# Aronszajn's intermediate Hamiltonians, which keep a few squares of a positive perturbation: 5 electrons in 4 orbitals of the chloromethyl radical with its C–Cl bond stretched to 1.90 Å

The chloromethyl radical (CH₂Cl, SMILES [CH2]Cl), with its C–Cl bond stretched from 1.68 to 1.90 Å. It lies in the yz plane. We keep 5 electrons in 4 localized ROHF/6-31G* orbitals of the doublet, and freeze the other 20. Filled in the mean field: 1 = py(Cl), 2 = σ(C–Cl). Half filled: 3 = px(C). Empty: 4 = σ*(C–Cl). The exchange integrals (pq|pq) listed below are rounded up, to keep the repulsion positive.

H = Σ h_pq E_pq + ½ Σ (pq|rs) (E_pq E_rs − δ_qr E_ps), where E_pq = a†_p↑ a_q↑ + a†_p↓ a_q↓. It is defined by these rounded integrals, in units of 5 millihartree, with h_pq = h_qp and (pq|rs) = (qp|rs) = (rs|pq). Any others are zero.
h11 = −411, h22 = −498, h33 = −341, h44 = −366, h24 = 13
(11|11) = 105, (11|22) = 84, (11|33) = 51, (11|44) = 75, (22|22) = 117, (22|33) = 81, (22|44) = 103, (33|33) = 111, (33|44) = 90, (44|44) = 105
(12|12) = 6, (14|14) = 4, (23|23) = 4, (24|24) = 28, (34|34) = 6
(11|24) = −19, (33|24) = 23, (44|24) = 10
(12|14) = −4, (23|34) = 4

Proved bounds are rounded outwards, and the gaps between them come from the printed numbers. Means, estimates and other approximate numbers below are rounded one at a time, so a list of them can miss its exact total in the last digit, and one that shows as zero may just be small.

Let E be the lowest energy of 5 electrons in a doublet. The plan is to write H = B + V, where B's spectrum is known and V is positive, and then to keep just enough of V. We use the whole space to decide what to keep. But the proof needs V's action on only a few states, so it also works when there are infinitely many, provided that B has only finitely many levels, and no continuum, below E. Write n1 = E_11, T12 = E_12 + E_21 and so on.

## A trial state

H is small enough to diagonalize numerically, so we use the ground state and its energy to choose a short trial state, allowing up to nine configurations and 30 determinants in all. For an upper bound, mix these configurations, where |22↑0⟩ means a†_1↑ a†_1↓ a†_2↑ a†_2↓ a†_3↑ acting on the vacuum, and so on:
φ1 = |22↑0⟩
φ2 = |20↑2⟩
φ3 = |2↑↑↓⟩ − 2|2↑↓↑⟩ + |2↓↑↑⟩
φ4 = |02↑2⟩
The determinant |22↑0⟩ has the energy −2·411 − 2·498 − 341 + 105 + 117 + 4·84 + 2·51 + 2·81 − 2·6 − 4 = −1353. By the Slater–Condon rules, the lower triangle of ⟨φi|H + 1353|φj⟩ is
φ1: 0
φ2: 28, 236
φ3: −12, 12, 552
φ4: 4, 6, 0, 194
Take ψ = 50 φ1 − 6 φ2 + φ3 − φ4. Then ⟨ψ|H + 1353|ψ⟩ = −9230 and ⟨ψ|ψ⟩ = 2543, so E ≤ −1353 − 9230/2543 ≤ −1356.62.

## Choosing the solvable part

Taking V to be the whole repulsion would leave a lowest energy of about −2185, which is far too low. So put only the repulsion of the density's fluctuation into V. That is ½ Σ (pq|rs) δE_pq δE_rs, with each δE measured from its mean in φ1, and an exact Cholesky factorization shows that it is a sum of squares. What it leaves of H is
−1099.5 − 39.5 n1 − 92.5 n2 − 26.5 n3 + 8.5 n4 − 7 T24
Squaring a_p ± a_q and its adjoint bounds each ±T_pq by n_p + n_q, by 4 − n_p − n_q, and so by 2. Use the first if φ1 has fewer than two electrons in p and q, the second if it has more, and otherwise 2. Putting those squares into V too leaves
B = −1113.5 − 39.5 n1 − 92.5 n2 − 26.5 n3 + 8.5 n4

From here on, measure energies from −1353, so that the upper bound from ψ is −3.62. With the occupations written in a row, the lowest of B's 20 doublet levels are
−51 for 2210, −38 for 1220, −16 for 2201, −3 for 1211 (two states), 10 for 0221, 15 for 2120
Each square that we keep will have rank one, so adding it to B can lift only one level past a given energy. So a tight bound needs a square for each level of B below E. If no level lies between E and the energy of ψ, that is three squares.

## Keeping one square

Since V = H − B is positive, the Cauchy–Schwarz inequality gives V ≥ V|ψ⟩⟨ψ|V/⟨ψ|V|ψ⟩. More generally, for several states u,
V ≥ Σ V|u_j⟩ (S⁻¹)_jk ⟨u_k|V, with S_jk = ⟨u_j|V|u_k⟩,
because the difference is (1 − R)† V (1 − R), for R = Σ |u_j⟩ (S⁻¹)_jk ⟨u_k|V. Call B plus the right-hand side H′. It acts on each u just as H does, so it is best to start with a good trial state.
For the normalized ψ, V has a mean of about 44.2, and Vψ has a length of about 50.3, with 87% of its weight on 2210 and 12% on 2012, leaving out any smaller parts.

The lowest levels of H′ are now about −38.00, −16.00 and −3.72. In its lowest state, the part of V that has been left out has a mean of about 110.00.

## The second square

Let w be the lowest state of H′, normalized, and V′ the part of V that is left out. Adding a state χ to the u raises the energy of w by ⟨χ|V′|w⟩²/⟨χ|V′|χ⟩, but the lowest level can't rise past the present second one. For each new square, we evaluate that formula for every configuration of up to six determinants that the u don't already span. The leading candidates are those in the top three, either by that formula or by their weight in w. Here are the leading candidates out of 20 configurations, with computed values.

|22↑0⟩: weight 0.000 in w, raises its energy by 0.00, new lowest level −38.00
|220↑⟩: weight 0.000 in w, raises its energy by 0.00, new lowest level −38.00
|↑220⟩: weight 1.000 in w, raises its energy by 110.00, new lowest level −16.00
|↑↓2↑⟩ − |↓↑2↑⟩: weight 0.000 in w, raises its energy by 7.45, new lowest level −34.89
2|↑↑2↓⟩ − |↑↓2↑⟩ − |↓↑2↑⟩: weight 0.000 in w, raises its energy by 12.96, new lowest level −33.23

Take χ1 = |↑220⟩. For the normalized χ1, V has a mean of about 110.0, and Vχ1 has a length of about 125.8, with 76% of its weight on 1220, 18% on 1121 and 5.0% on 1022, leaving out any smaller parts.

The lowest levels of H′ are now about −16.00, −3.72 and −3.00. In its lowest state, the part of V that has been left out has a mean of about 55.00.

## The third square

|22↑0⟩: weight 0.000 in w, raises its energy by 0.00, new lowest level −16.00
|220↑⟩: weight 1.000 in w, raises its energy by 55.00, new lowest level −3.72
|2↑20⟩: weight 0.000 in w, raises its energy by 0.21, new lowest level −15.94
|2↑02⟩: weight 0.000 in w, raises its energy by 2.09, new lowest level −14.70

Take χ2 = |220↑⟩. For the normalized χ2, V has a mean of about 55.0, and Vχ2 has a length of about 56.4, with 95% of its weight on 2201 and 3.8% on 2102, leaving out any smaller parts.

The lowest levels of H′ are now about −3.72, −3.00 and −3.00. In its lowest state, the part of V that has been left out has a mean of about 0.16.
The lowest level is now within about 12% of the upper bound, which is our rule for stopping.

## Proving the bound

Completing squares in two different orders shows that the number of levels of H′ below L is the number of levels of B below L, less the number of negative eigenvalues of the Weinstein–Aronszajn matrix
W_jk = S_jk + ⟨u_j|V (B − L)⁻¹ V|u_k⟩.
Take L = −3.72, which has three levels of B below it. With the states as written, and not normalized, the lower triangle of W is about
ψ: −3.23
χ1: 0, −194
χ2: 0, 0, −189
Gaussian elimination in exact arithmetic, on the unrounded matrix, gives pivots of about −3.2, −194 and −189, of which three are negative. So H′ has no level below L, and E ≥ −1353 − 3.72 = −1356.72.

## Result

So −1356.72 ≤ E ≤ −1356.62 is proved for this Hamiltonian. The window is 0.10 wide (about 0.50 millihartree), against the 3.62 by which the upper bound lies below the mean-field determinant. Diagonalizing in floating point gives E ≈ −1356.66, which isn't part of the proof.

# The same method for 5 electrons in 5 orbitals of CH₂=CHCH₂···H···NH₂ with H1 1.21 Å from C2 and 1.41 Å from N

The reacting complex CH₂=CHCH₂···H···NH₂, with H1 1.21 Å from C2 and 1.41 Å from N, in a straight line. Bond lengths in Å: N–H11 1.01. We keep 5 electrons in 5 localized ROHF/cc-pVDZ orbitals of the doublet, and freeze the other 28. Filled in the mean field: 1 = σ(N–H11), 2 = σ(H1–C2). Half filled: 3 = p(N). Empty: 4 = σ*(N–H11), 5 = σ*(H1–C2). The exchange integrals (pq|pq) listed below are rounded up, to keep the repulsion positive.

H = Σ h_pq E_pq + ½ Σ (pq|rs) (E_pq E_rs − δ_qr E_ps), where E_pq = a†_p↑ a_q↑ + a†_p↓ a_q↓. It is defined by these rounded integrals, in millihartree, with h_pq = h_qp and (pq|rs) = (qp|rs) = (rs|pq). Any others are zero.
h11 = −2648, h22 = −2108, h33 = −2113, h44 = −1602, h55 = −1289, h12 = −43, h13 = 57, h14 = −233, h15 = 30, h23 = 191, h24 = −5, h25 = −147, h34 = 2, h35 = −117, h45 = 11
(11|11) = 773, (11|22) = 272, (11|33) = 528, (11|44) = 676, (11|55) = 302, (22|22) = 616, (22|33) = 356, (22|44) = 259, (22|55) = 596, (33|33) = 590, (33|44) = 489, (33|55) = 388, (44|44) = 657, (44|55) = 288, (55|55) = 625
(12|12) = 4, (13|13) = 44, (14|14) = 166, (15|15) = 6, (23|23) = 65, (24|24) = 3, (25|25) = 138, (34|34) = 24, (35|35) = 53, (45|45) = 6
(11|12) = 4, (11|13) = −1, (11|14) = 50, (11|15) = −11, (11|23) = −91, (11|24) = −2, (11|25) = 25, (11|34) = −3, (11|35) = 92, (11|45) = 4, (22|13) = −23, (22|14) = 35, (22|15) = −6, (22|23) = 70, (22|24) = 10, (22|25) = 44, (22|34) = 1, (22|35) = −43, (22|45) = −2, (33|12) = 4, (33|13) = −12, (33|14) = 128, (33|15) = −6, (33|23) = −89, (33|24) = −1, (33|25) = 25, (33|34) = 6, (33|35) = 90, (33|45) = 9, (44|12) = 2, (44|13) = 4, (44|14) = 16, (44|15) = −7, (44|23) = −82, (44|24) = −3, (44|25) = 23, (44|35) = 84, (44|45) = 8, (55|12) = 1, (55|13) = −24, (55|14) = 51, (55|15) = −7, (55|23) = 46, (55|24) = 9, (55|25) = 59, (55|34) = 1, (55|35) = −32, (55|45) = −1
(12|13) = −11, (12|15) = −3, (12|23) = −4, (12|24) = 2, (12|25) = 2, (12|34) = −7, (12|35) = 2, (12|45) = −2, (13|14) = −6, (13|15) = 12, (13|23) = 3, (13|24) = −7, (13|25) = −6, (13|34) = 25, (13|35) = −1, (13|45) = 9, (14|15) = −2, (14|23) = −30, (14|24) = −2, (14|25) = 3, (14|34) = 9, (14|35) = 36, (14|45) = 2, (15|23) = 2, (15|24) = −2, (15|25) = −3, (15|34) = 8, (15|35) = −2, (15|45) = 4, (23|24) = 3, (23|25) = −32, (23|34) = 1, (23|35) = −49, (23|45) = −4, (24|34) = −6, (24|35) = −2, (24|45) = −2, (25|34) = −2, (25|35) = 27, (25|45) = 3, (34|45) = 8, (35|45) = 4

Let E be the lowest energy of 5 electrons in a doublet.

## A trial state

H is small enough to diagonalize numerically, so we use the ground state and its energy to choose a short trial state, allowing up to nine configurations and 30 determinants in all. For an upper bound, mix these configurations, where |2↑↓0↑⟩ means a†_1↑ a†_1↓ a†_2↑ a†_3↓ a†_5↑ acting on the vacuum, and so on:
φ1 = |22↑00⟩
φ2 = |02↑20⟩
φ3 = |20↑02⟩
φ4 = |2↑↑0↓⟩ − 2|2↑↓0↑⟩ + |2↓↑0↑⟩
φ5 = |↑2↑↓0⟩ − 2|↑2↓↑0⟩ + |↓2↑↑0⟩
φ6 = |2020↑⟩
φ7 = |↑20↑↓⟩ − 2|↑20↓↑⟩ + |↓20↑↑⟩
φ8 = |2↑002⟩
φ9 = |↑↑2↓0⟩ + |↑↓2↑0⟩ − 2|↓↑2↑0⟩
The determinant |22↑00⟩ has the energy −2·2648 − 2·2108 − 2113 + 773 + 616 + 4·272 + 2·528 + 2·356 − 2·4 − 44 − 65 = −7497. By the Slater–Condon rules, the lower triangle of ⟨φi|H + 7497|φj⟩ is
φ1: 0
φ2: 166, 1868
φ3: 138, 0, 1839
φ4: 147, 0, −147, 5250
φ5: −75, 75, 0, 12, 4782
φ6: 32, 0, −113, 150, 0, 1394
φ7: −108, −81, 0, −228, 27, 0, 10878
φ8: −27, 0, 85, −60, 0, 49, 15, 1703
φ9: −90, −69, 0, −270, 96, −15, 147, 0, 8430
Take ψ = 500 φ1 − 44 φ2 − 39 φ3 − 14 φ4 + 8 φ5 − 13 φ6 + 4 φ7 + 10 φ8 + 4 φ9. Then ⟨ψ|H + 7497|ψ⟩ = −8572893 and ⟨ψ|ψ⟩ = 255478, so E ≤ −7497 − 8572893/255478 ≤ −7530.5.

## Choosing the solvable part

Taking V to be the whole repulsion would leave a lowest energy of about −11972, which is far too low. So put only the repulsion of the density's fluctuation into V. That is ½ Σ (pq|rs) δE_pq δE_rs, with each δE measured from its mean in φ1, and an exact Cholesky factorization shows that it is a sum of squares. What it leaves of H is
−5929 − 526.5 n1 − 389 n2 − 143 n3 + 329 n4 + 481 n5 − 32 T12 + 2 T13 + 16.5 T14 − 2.5 T15 + 64.5 T23 + 4.5 T24 − 8.5 T25 + 0.5 T34 + 48 T35 + 21.5 T45
Squaring a_p ± a_q and its adjoint bounds each ±T_pq by n_p + n_q, by 4 − n_p − n_q, and so by 2. Use the first if φ1 has fewer than two electrons in p and q, the second if it has more, and otherwise 2. Putting those squares into V too leaves
B = −6387 − 492.5 n1 − 292.5 n2 − 125 n3 + 307 n4 + 411.5 n5

From here on, measure energies from −7497, so that the upper bound from ψ is −33.5. With the occupations written in a row, the lowest of B's 75 doublet levels are
−585 for 22100, −417.5 for 21200, −217.5 for 12200, −153 for 22010, −48.5 for 22001, 14.5 for 21110 (two states), 119 for 21101 (two states), 182 for 20210
Each square that we keep will have rank one, so adding it to B can lift only one level past a given energy. So a tight bound needs a square for each level of B below E. If no level lies between E and the energy of ψ, that is five squares.

## Keeping one square

For the normalized ψ, V has a mean of about 525, and Vψ has a length of about 559, with 95% of its weight on 22100 and 2.6% on 02120, leaving out any smaller parts.

The lowest levels of H′ are now about −417.6, −217.5 and −153.0. In its lowest state, the part of V that has been left out has a mean of about 858.1.

## The second square

Here are the leading candidates out of 73 configurations, with computed values.

|22↑00⟩: weight 0.001 in w, raises its energy by 6.2, new lowest level −414.3
|2↑200⟩: weight 0.999 in w, raises its energy by 858.1, new lowest level −217.9
2|2↑↑0↓⟩ − |2↑↓0↑⟩ − |2↓↑0↑⟩: weight 0.000 in w, raises its energy by 18.2, new lowest level −410.8
|02↑20⟩: weight 0.000 in w, raises its energy by 0.0, new lowest level −417.6
|0↑220⟩: weight 0.000 in w, raises its energy by 25.2, new lowest level −403.0

Take χ1 = |2↑200⟩. For the normalized χ1, V has a mean of about 859, and Vχ1 has a length of about 906, with 90% of its weight on 21200, 3.6% on 21101, 3.4% on 01220 and 1.6% on 11210, leaving out any smaller parts.

The lowest levels of H′ are now about −217.9, −153.0 and −56.1. In its lowest state, the part of V that has been left out has a mean of about 673.0.

## The third square

|2↑↓0↑⟩ − |2↓↑0↑⟩: weight 0.000 in w, raises its energy by 0.0, new lowest level −217.9
2|2↑↑0↓⟩ − |2↑↓0↑⟩ − |2↓↑0↑⟩: weight 0.000 in w, raises its energy by 0.1, new lowest level −217.9
|↑2200⟩: weight 0.997 in w, raises its energy by 672.9, new lowest level −153.1
|↑0202⟩: weight 0.000 in w, raises its energy by 16.8, new lowest level −208.7
|022↑0⟩: weight 0.000 in w, raises its energy by 5.2, new lowest level −215.5

Take χ2 = |↑2200⟩. For the normalized χ2, V has a mean of about 677, and Vχ2 has a length of about 701, with 93% of its weight on 12200 and 3.9% on 10202, leaving out any smaller parts.

The lowest levels of H′ are now about −153.1, −56.2 and −30.6. In its lowest state, the part of V that has been left out has a mean of about 703.8.

## The fourth square

|22↑00⟩: weight 0.000 in w, raises its energy by 0.2, new lowest level −153.0
|220↑0⟩: weight 0.998 in w, raises its energy by 703.8, new lowest level −56.2
|200↑2⟩: weight 0.000 in w, raises its energy by 17.0, new lowest level −143.9
|↑2020⟩: weight 0.000 in w, raises its energy by 12.3, new lowest level −147.1
|02↑20⟩: weight 0.000 in w, raises its energy by 0.0, new lowest level −153.1

Take χ3 = |220↑0⟩. For the normalized χ3, V has a mean of about 706, and Vχ3 has a length of about 735, with 92% of its weight on 22010, 3.5% on 20012 and 1.8% on 12020, leaving out any smaller parts.

The lowest levels of H′ are now about −56.2, −30.6 and 14.2. In its lowest state, the part of V that has been left out has a mean of about 660.5.

## The fifth square

|22↑00⟩: weight 0.197 in w, raises its energy by 2.3, new lowest level −55.4
|2200↑⟩: weight 0.776 in w, raises its energy by 657.1, new lowest level −36.2
|2↑↓0↑⟩ − |2↓↑0↑⟩: weight 0.003 in w, raises its energy by 25.5, new lowest level −52.3
2|2↑↑0↓⟩ − |2↑↓0↑⟩ − |2↓↑0↑⟩: weight 0.004 in w, raises its energy by 0.0, new lowest level −56.2
|0202↑⟩: weight 0.000 in w, raises its energy by 19.0, new lowest level −47.0

Take χ4 = |2200↑⟩. For the normalized χ4, V has a mean of about 866, and Vχ4 has a length of about 912, with 90% of its weight on 22001, 3.7% on 21101 and 3.3% on 02021, leaving out any smaller parts.

The lowest levels of H′ are now about −36.2, 14.2 and 14.4. In its lowest state, the part of V that has been left out has a mean of about 6.6.
The lowest level is now within about 12% of the upper bound, which is our rule for stopping.

## Proving the bound

Take L = −36.3, which has five levels of B below it. With the states as written, and not normalized, the lower triangle of W is about
ψ: −2007795
χ1: −5337, −1014
χ2: 1316, −178, −1822
χ3: −4722, −54.0, 222, −3525
χ4: −322765, −3687, −74.6, −1297, −60285
Gaussian elimination in exact arithmetic, on the unrounded matrix, gives pivots of about −2007795, −1000, −1788, −3483 and −321, of which five are negative. So H′ has no level below L, and E ≥ −7497 − 36.3 = −7533.3.

## Result

So −7533.3 ≤ E ≤ −7530.5 is proved for this Hamiltonian. The window is 2.8 millihartree wide, against the 33.5 by which the upper bound lies below the mean-field determinant. Diagonalizing in floating point gives E ≈ −7531.9, which isn't part of the proof.